Choosing moments to bound the energy of a seven-site cluster with 11 bonds in the Hubbard model

The seven sites have one orbital each, and the 11 bonds are 1–2–…–7, 1–5, 2–4, 2–5, 2–6 and 5–7. The Hamiltonian is H = −t Σ hᵢⱼ + Σ εᵢnᵢ + U Σ nᵢ↑nᵢ↓, where hᵢⱼ = Σσ (c†ᵢσ cⱼσ + h.c.) hops along a bond. Here t = −1 and U = 2, so energies are in units of |t|. The site energy εᵢ is 1 on site 1, and 0 elsewhere.

E₀ is the lowest energy of this finite lattice model with five electrons. Which of 10 families of constraints raise a lower bound on it most?

Bounds are rounded outwards (lower ones down, upper ones up), and in the table of candidates, shares between 1.5% and 2% are rounded down. Unless stated otherwise, gaps and percentages come from the printed numbers.

The one-electron levels are −1.858, −1.802, −0.747, −0.445, 1, 1.247 and 3.604, so five free electrons leave an open shell, with one in the orbital at −0.747, at a total of −8.07. With the interaction, the best determinant found gives E₀ ≤ −6.31938, and a Lanczos vector of spin 1/2 over 735 determinants gives E₀ ≤ −6.61131. Their difference, 0.29193, serves as the correlation energy.

A ground state chosen with total Sᶻ = ½ makes the matrix ⟨A†B⟩ positive semidefinite for A, B in any list of operators, and has ⟨A†(Σnᵢ − 5)⟩ = ⟨A†(Sᶻ − ½)⟩ = 0, so the least ⟨H⟩ under these conditions is a lower bound. The first list has 1, cᵢσ, nᵢ, nᵢ↑nᵢ↓, cᵢ↑cᵢ↓, the spins Sᵢ and their adjoints. Operators that lead to an impossible sector are set to annihilate the state. Averaging over the symmetry (2↔5, 3↔7, 4↔6) leaves 159 unknown moments, and the bound is −8.06589, which up to rounding is no better than dropping the interaction. No state has the optimal moments found. They make site 2 empty, single and double with probabilities p₀ = 0.007, p₁ = 0.993 and p₂ = 0.000, for which Cauchy–Schwarz limits √(⟨h₁₂⟩² + ⟨h₂₃⟩² + ⟨h₂₄⟩² + ⟨h₂₅⟩² + ⟨h₂₆⟩²) to √(8p₁)(√p₀ + √p₂) = 0.24, yet they have √(0.670² + 1.083² + 0.309² + 0.187² + 1.276²) = 1.84.

At site 4 the equations of motion are
  [c₄↑, H] = c₂↑ + c₃↑ + c₅↑ + 2n₄↓c₄↑,
  [n₄↓c₄↑, H] = 2n₄↓c₄↑ + (n₄↓c₂↑ − S⁻₄c₂↓ + c†₂↓c₄↑c₄↓) + (n₄↓c₃↑ − S⁻₄c₃↓ + c†₃↓c₄↑c₄↓) + (n₄↓c₅↑ − S⁻₄c₅↓ + c†₅↓c₄↑c₄↓).
They suggest some of these 10 candidates, each taken together with adjoints, spin-rotated images and i ↔ j:
- Hubbard operators: nᵢ↓cᵢ↑ on the 7 sites
- bond hops: c†ᵢσ cⱼσ′ on the 11 bonds
- bond pairs: cᵢσ cⱼσ′ on the 11 bonds
- spin-dressed electrons: Sᶻᵢcⱼ↑ + S⁻ᵢcⱼ↓ on the 11 bonds
- charge-dressed electrons: nᵢcⱼ↑ on the 11 bonds
- spin twists: Sᵢ×Sⱼ on the 11 bonds
- assisted hops: Σσ (nᵢ,−σ − ½)c†ᵢσ cⱼσ on the 11 bonds
- distant spin dressings: Sᶻᵢcₖ↑ + S⁻ᵢcₖ↓ on the 9 pairs i, k two bonds apart
- distant charge dressings: nᵢcₖ↑ on the 9 pairs i, k two bonds apart
- three-site density matrices: ρ ⪰ 0 on the 19 connected triples

Each round tries every candidate left. The table gives the share of the remaining gap that it closes, and the best is kept. A row ends when its family is kept. We stop after six rounds. Figures for sets whose bounds aren't printed use unrounded values.

candidate | round 1 | round 2 | round 3 | round 4 | round 5 | round 6
Hubbard operators | 76% | 30% | 37%
bond hops | 78%
bond pairs | 31% | 41% | 34% | 22% | 10% | 5%
spin-dressed electrons | 0% | 27% | 33% | 52%
charge-dressed electrons | 26% | 8% | 5% | 20% | 28%
spin twists | 0% | 0.4% | 9% | 5% | 2% | 1.6%
assisted hops | 30% | 40% | 34% | 31% | 19% | 17%
distant spin dressings | 0% | 2% | 4% | 11% | 25% | 24%
distant charge dressings | 2% | 3% | 1.6% | 4% | 10% | 16%
three-site density matrices | 71% | 42%

round | added | moments | largest block | seconds for the kept set | E₀ ≥ | gap/correlation energy
1 | bond hops | 627 | 33 | 0.6 | −6.93420 | 111%
2 | three-site density matrices | 2002 | 33 | 6.1 | −6.79836 | 64%
3 | Hubbard operators | 2006 | 33 | 4.5 | −6.72931 | 40%
4 | spin-dressed electrons | 2166 | 33 | 8.1 | −6.66800 | 19%
5 | charge-dressed electrons | 2512 | 33 | 12 | −6.65203 | 14%
6 | distant spin dressings | 3192 | 39 | 24 | −6.64206 | 11%

The spin-dressed electrons work together with the bond hops: they raise the bound by under 0.001 in round 1, but by 0.086 in round 2. Once the bond hops are in, the gain from Hubbard operators falls from 1.109 to 0.098. Leaving one family out of the final set multiplies its gap by 1.09 (bond hops), 1.38 (three-site density matrices), 2.8 (Hubbard operators), 2.6 (spin-dressed electrons), 1.39 (charge-dressed electrons) and 1.32 (distant spin dressings).

Here are some uncertified moments of the optima found, beside the symmetry-averaged trial state's. Some spin correlations are left out.

moment | round 1 | round 2 | round 6 | trial state
⟨n₁⟩ | 0.325 | 0.334 | 0.318 | 0.315
⟨n₂⟩ | 0.880 | 0.882 | 0.886 | 0.890
⟨n₃⟩ | 0.727 | 0.731 | 0.760 | 0.763
⟨n₄⟩ | 0.730 | 0.720 | 0.695 | 0.690
⟨n₁↑n₁↓⟩ | 0.006 | 0.010 | 0.012 | 0.013
⟨n₂↑n₂↓⟩ | 0.096 | 0.121 | 0.138 | 0.145
⟨n₃↑n₃↓⟩ | 0.033 | 0.042 | 0.057 | 0.061
⟨n₄↑n₄↓⟩ | 0.041 | 0.056 | 0.064 | 0.067
⟨h₁₂⟩ | −0.688 | −0.704 | −0.697 | −0.698
⟨h₂₃⟩ | −0.915 | −0.950 | −0.982 | −0.992
⟨h₂₄⟩ | −0.417 | −0.365 | −0.285 | −0.276
⟨h₂₅⟩ | −0.190 | −0.159 | −0.143 | −0.141
⟨h₂₆⟩ | −1.101 | −1.166 | −1.197 | −1.217
⟨S₁·S₂⟩ | – | −0.052 | −0.051 | −0.051
⟨S₂·S₃⟩ | – | −0.126 | −0.144 | −0.144
⟨S₂·S₄⟩ | – | 0.002 | 0.002 | 0.002
⟨S₂·S₅⟩ | – | 0.010 | 0.010 | 0.010

The mean occupations per one-electron orbital, each rounded on its own, are:

level | round 1 | round 2 | round 6 | trial state
−1.858 | 1.923 | 1.944 | 1.923 | 1.934
−1.802 | 1.911 | 1.893 | 1.905 | 1.918
−0.747 | 0.809 | 0.893 | 0.996 | 0.999
−0.445 | 0.297 | 0.209 | 0.118 | 0.093
1.000 | 0.030 | 0.039 | 0.015 | 0.012
1.247 | 0.008 | 0.014 | 0.028 | 0.027
3.604 | 0.023 | 0.008 | 0.015 | 0.017

With the multipliers checked in interval arithmetic, the families kept give −6.64206 ≤ E₀ ≤ −6.61131. For other values of U, here is the bracket with the first list and Hubbard operators, and the share of it that one more family closes. Families that would need 1800 moments or more in the original model are left out.

U | −8 | −2 | 1 | 4 | 8 | 16
E₀ ≤ | −20.208 | −10.291 | −7.249 | −5.739 | −4.870 | −4.257
E₀ ≥ | −21.440 | −10.761 | −7.369 | −6.518 | −6.183 | −5.986
bond hops | 22% | 40% | 41% | 31% | 27% | 22%
bond pairs | 0% | 0% | 0% | 0% | 0% | <0.1%
spin-dressed electrons | 18% | 32% | 66% | 67% | 67% | 65%
charge-dressed electrons | 40% | 45% | 42% | 34% | 38% | 42%
spin twists | 0% | 0% | 0% | 0% | 0% | 0%
assisted hops | 4% | 0% | 0% | 17% | 27% | 34%
distant spin dressings | 4% | 10% | 26% | 10% | 6% | 5%
distant charge dressings | 7% | 12% | 12% | 3% | 2% | 1%